Band minimum with Rashba spin–orbit coupling, in a hexagonal lattice with plane group p6mm

A spin-½ particle in the infinite plane has H = p² + 0.5 p₁σy − 0.5 p₂σx + V, where p₁ and p₂ are the components of −i∇ along ∇x and across it (on the side of ∇y), and

V = 1.5 C₁ + 0.8 C₂
C₁ = cos(2x − y) + cos(x − 2y) + cos(x + y)
C₂ = cos(4x − 3y) + cos(4x − y) + cos(3x − 4y) + cos(3x + y) + cos(x − 4y) + cos(x + 3y)

The coordinates are the phases bᵢ·r of the cell's reciprocal basis, so ∇² = ∂x² + ∂x∂y + ∂y², with energies in units of ħ²b₁²/2m. Reciprocal vectors G = (h, j) have integer entries, and |G|² = h² + hj + j². Bound its least energy E₁ over all Bloch vectors.

Bounds are rounded outwards (lower ones down, upper ones up), and squared distances are rounded up. Percentages come from the printed numbers.

Term by term V ≥ −(1.5×3 + 0.8×6) = −9.3, and subdividing the cell proves V ≥ v = −4.08. First bound E₀, the least energy of p² + V, whose eigenfunction is positive and so fully symmetric.

function | t = p² | mean square
f₁ = 1 | 0 | 1
f₂ = cos(2x − y) + cos(x − 2y) + cos(x + y) | 3 | 3/2
f₃ = cos 2x + cos 2y + cos(2x − 2y) | 4 | 3/2
f₄ = cos(3x − 2y) + cos(3x − y) + cos(2x − 3y) + cos(2x + y) + cos(x − 3y) + cos(x + 2y) | 7 | 3
f₅ = cos 3x + cos 3y + cos(3x − 3y) | 9 | 3/2
f₆ = cos(4x − 2y) + cos(2x − 4y) + cos(2x + 2y) | 12 | 3/2
f₇ = cos(4x − 3y) + cos(4x − y) + cos(3x − 4y) + cos(3x + y) + cos(x − 4y) + cos(x + 3y) | 13 | 3
f₈ = cos(5x − 3y) + cos(5x − 2y) + cos(3x − 5y) + cos(3x + 2y) + cos(2x − 5y) + cos(2x + 3y) | 19 | 3
f₉ = cos 5x + cos 5y + cos(5x − 5y) | 25 | 3/2
f₁₀ = cos(6x − 4y) + cos(6x − 2y) + cos(4x − 6y) + cos(4x + 2y) + cos(2x − 6y) + cos(2x + 4y) | 28 | 3

C₁f₁ = f₂
C₂f₁ = f₇
Vf₁ = 1.5 f₂ + 0.8 f₇
C₁f₂ = (3/2) f₁ + f₂ + f₅ + (1/2) f₆
C₂f₂ = f₃ + (1/2) f₄ + (1/2) f₇ + (1/2) f₈ + f₉ + (1/2) f₁₀
Vf₂ = 2.25 f₁ + 1.5 f₂ + 0.8 f₃ + 0.4 f₄ + 1.5 f₅ + 0.75 f₆ + 0.4 f₇ + 0.4 f₈ + 0.8 f₉ + 0.4 f₁₀

Orthogonal to f₁ and f₂, p² + V ≥ t + v ≥ 1 − 4.08 = −3.08. So E = −3.081 is a lower bound if the Schur complement of p² + V − E on f₁ and f₂ is nonnegative. Each other function lowers that by at most the product of its couplings over t + v − E, which leaves [[a, b], [b, c]], with
a = 3.081 − 1.92/12.001 ≥ 2.921
c = 11.3715 − 0.96/3.001 − 0.48/6.001 − 3.375/8.001 − 0.84375/11.001 − 0.48/12.001 − 0.48/18.001 − 0.96/24.001 − 0.48/27.001 ≥ 10.3486
|b| = |2.25 − 0.96/12.001| ≤ 2.1701
As a > 0 and ac ≥ b², E₀ ≥ −3.081. From above, f₁ + u f₂ has energy (4.5 u + 6.75 u²)/(1 + 1.5 u²), and u = −0.29 gives E₀ ≤ −0.654. More functions give −0.82446 ≤ E₀ ≤ −0.82445.

Without V the least energy is min [p² − 0.5 |p|] = −0.0625, so E₁ ≥ −4.1425. Multiplying the minimizing spinor plane wave by that eigenfunction gives E₁ ≤ E₀ − 0.0625 ≤ −0.8869. Completing squares, H = (p₁ + 0.25σy)² + (p₂ − 0.25σx)² − 0.125 + V. A gauge field, even a matrix one, can't bring the kinetic energy below that of the spinor's modulus, so this diamagnetic inequality gives E₁ ≥ E₀ − 0.125 ≥ −0.9495. Or give a share s of p² to the spin terms and the rest to V, and add the two parts' least energies. These rows include the best of s = 0.1, 0.2, …, 0.9:

s | spin part ≥ | lattice part ≥ | E₁ ≥
0.1 | −0.6250 | −0.8847 | −1.5097
0.3 | −0.2084 | −1.0405 | −1.2489
0.5 | −0.1250 | −1.2767 | −1.4017

V's symmetries, with the spin turned to match, and time reversal leave 1/12 of the zone, a triangle with corners Γ = (0, 0), M = (1/2, 0) and K = (1/3, 1/3). Keep 374 spinor waves, and use H ≥ p² − 0.5 |p| − 4.08 on the rest, with |p| ≥ |G| − max |k|, in a Schur complement at energy 0.4, to get a lower matrix. Cut the domain into cells, and let μ be the lower matrix's least eigenvalue at k, which is at most the lowest band there. For any point c, μ − |k − c|² is concave in k, so its least value at the corners bounds the whole cell. With rounded entries, eight triangles give E₁ ≥ −0.9071:

corners | μ there | c | squared distance to c | least difference
Γ, (1/4, 0), (1/12, 1/12) | −0.8550, −0.9023, −0.8935 | (0.2, 0.02) | 0.0444, 0.0019, 0.0103 | −0.9042
(1/12, 1/12), (1/6, 1/24), (1/6, 1/6) | −0.8935, −0.8994, −0.9014 | (0.17, 0.11) | 0.0106, 0.0050, 0.0031 | −0.9045
(1/6, 1/24), (5/24, 1/12), (1/6, 1/6) | −0.8994, −0.9023, −0.9014 | (0.17, 0.11) | 0.0050, 0.0012, 0.0031 | −0.9045
(1/6, 1/24), (1/4, 0), (5/24, 1/12) | −0.8994, −0.9023, −0.9023 | (0.23, 0.04) | 0.0040, 0.0012, 0.0015 | −0.9038
(1/6, 1/6), M, K | −0.9014, −0.8585, −0.8429 | (0.25, 0.14) | 0.0055, 0.0471, 0.0605 | −0.9069
(1/4, 0), (7/24, 1/24), (1/6, 1/6) | −0.9023, −0.8996, −0.9014 | (0.21, 0.08) | 0.0048, 0.0051, 0.0057 | −0.9071
(1/4, 0), M, (1/3, 1/12) | −0.9023, −0.8585, −0.8902 | (0.29, 0) | 0.0016, 0.0441, 0.0125 | −0.9039
(7/24, 1/24), (1/3, 1/12), (1/6, 1/6) | −0.8996, −0.8902, −0.9014 | (0.22, 0.11) | 0.0050, 0.0106, 0.0031 | −0.9046

Ritz's value at (1/4, 0) gives E₁ ≤ −0.902236. The slack is the distance to the best upper bound, as a share of E₀ − E₁ ≈ 0.0778. Now bisect the worst cell repeatedly, each half keeping its parent's bound if that is better. Here the corner values and distances aren't rounded.

method | E₁ ≥ | slack | time
diamagnetic | −0.9495 | 61% | –
sharing, s = 0.3 | −1.2489 | 446% | –
one triangle | −0.9331 | 40% | 0.2 s
eight triangles | −0.9071 | 6.3% | 1.9 s
30 triangles | −0.90286 | 0.80% | 7.6 s
120 triangles | −0.902322 | 0.11% | 41 s
500 triangles | −0.902288 | 0.067% | 150 s

So −0.902288 ≤ E₁ ≤ −0.902236. At Γ the band is at least −0.8550, so the minimum isn't there. The spin terms gain between 1.24 and 1.25 times what they do without V. At other couplings:

spin–orbit terms times | E₀ − E₁ | without V | a near-best k
0.5 | [0.0192, 0.0194] | 0.0156 | (0.13, 0)
1 | [0.0777, 0.0779] | 0.0625 | (0.25, 0)
1.5 | [0.1773, 0.1775] | 0.1406 | (0.38, 0.03)